Lower bounds from spin-reflection positivity for an open sawtooth chain of 5 triangles in the attractive Hubbard model

The 11 sites have one orbital each, and the 15 bonds are 1–2–3–4–5–6, 1–7, 2–7, 2–8, 3–8, 3–9, 4–9, 4–10, 5–10, 5–11 and 6–11. The Hamiltonian is H = −t Σ hᵢⱼ + U Σ nᵢ↑nᵢ↓, where hᵢⱼ = Σσ (c†ᵢσ cⱼσ + h.c.) hops along a bond. Here t = 1 and U = −4, so energies are in units of t.

E(N) is the lowest energy of this finite lattice model with N electrons. We certify E(8) and its even neighbours.

Bounds are rounded outwards (lower ones down, upper ones up), unless marked ≈. Differences and percentages come from the printed numbers, and errors marked < are rounded up.

Every multiplet of 8 electrons has a state with four of each spin. Its amplitudes form a 330×330 matrix W, indexed by the up and down occupations a and b. H acts as L(W) = TW + WT + D∘W, where T is the one-body operator for four spinless fermions, ∘ multiplies entries and D(a, b) = −4a·b. So D is minus a Gram matrix.

Replacing a Hermitian W by |W| can't raise that term and changes no other, so some lowest state has W₀ ⪰ 0 (Lieb). If W ≻ 0 and L(W) ⪰ eW, then E(8) tr(W₀W) = tr(W₀L(W)) ≥ e tr(W₀W). This matrix form of Barta's bound needs only 330×330 factorizations for 108,900 amplitudes. The one-electron levels are −3.027, −2.446, −1.631, −0.797, −0.201, 1 (twice), 1.265, 1.370, 1.594 and 1.872. W = 1 has L(W) = 2T − 16, so the lowest four give e ≈ 2×(−7.901) − 16 = −31.802. The best determinant found gives −22.19252 and a converged Lanczos vector −24.16192. Errors below are measured from the latter, as shares of the correlation energy between the two, 1.96940.

The matrix exp(−βT) is a number-projected BCS state, and multiplying its entries by exp(−gD), a Gutzwiller factor, keeps it positive. With tr W² = 1 and δ = 10⁻⁷ added to the diagonal, the largest e and the Rayleigh quotient bracket E(8) (a dash is below −100):

β | g = 0 | g = 0.05 | g = 0.1 | g = 0.2 | g = 0.3
0.3 | [−25.9, −22.2] | [−26.6, −21.6] | [−27.2, −20.9] | [−28.4, −19.6] | [−29.3, −18.6]
0.5 | [−41, −23.25] | [−24.96, −23.17] | [−25.6, −22.7] | [−26.9, −21.4] | [−28.1, −20.0]
0.7 | [−94, −23.23] | [−33.1, −23.62] | [−24.73, −23.60] | [−26.1, −22.6] | [−27.3, −21.1]
1.5 | [–, −22.2] | [−66, −23.25] | [−36, −23.86] | [−26.4, −23.85] | [−26.4, −22.6]
3 | [–, −21.8] | [−78, −22.9] | [−51, −23.64] | [−51, −23.86] | [−54, −22.8]
10 | [–, −21.7] | [–, −22.8] | [–, −23.52] | [–, −23.76] | [–, −22.8]

The best lower bound here, at β = 0.7 and g = 0.1, errs by 29%, and the best upper bound, at β = 1.5 and g = 0.1, by 15%. The latter state's own lower bound is worse than that of W = 1. Lanczos vectors grown from W = 1 needn't be positive, so δ is tuned for their lower bounds.

steps | least eigenvalue of W | δ | E(8) ≥ | error | E(8) ≤ | error
4 | −0.01 | 0.03 | −25.71 | 79% | −22.944 | 62%
8 | −0.01 | 0.1 | −26.21 | 104% | −24.057 | 5.3%
12 | −0.005 | 0.1 | −27.41 | 165% | −24.149 | 0.66%
16 | −7×10⁻⁴ | 0.01 | −26.52 | 120% | −24.16093 | 0.050%
24 | 2×10⁻⁷ | 10⁻⁴ | −24.246 | 4.3% | −24.16192 | <0.0006%

After 72 Lanczos steps, W's eigenvalues begin 0.765, 0.321, 0.230, 0.230 and 0.178. With δ = 10⁻⁹ it proves −24.16193 ≤ E(8) ≤ −24.16192, in 0.4 s. Other sectors go the same way.

N | size of W | free electrons | E(N) ≥ | E(N) ≤ | E(N) − E(N − 2)
2 | 11 | −6.054 | −7.2087 | −7.2086 | –
4 | 55 | −10.946 | −13.8450 | −13.8449 | [−6.6364, −6.6362]
6 | 165 | −14.208 | −19.4976 | −19.4975 | [−5.6527, −5.6525]
8 | 330 | −15.802 | −24.1620 | −24.1619 | [−4.6645, −4.6643]
10 | 462 | −16.204 | −28.2827 | −28.2826 | [−4.1208, −4.1206]
12 | 462 | −14.204 | −31.3161 | −31.3160 | [−3.0335, −3.0333]

So at N = 8 the next pair costs 0.5435 to 0.5439 more than the last, against 1.192 for free electrons.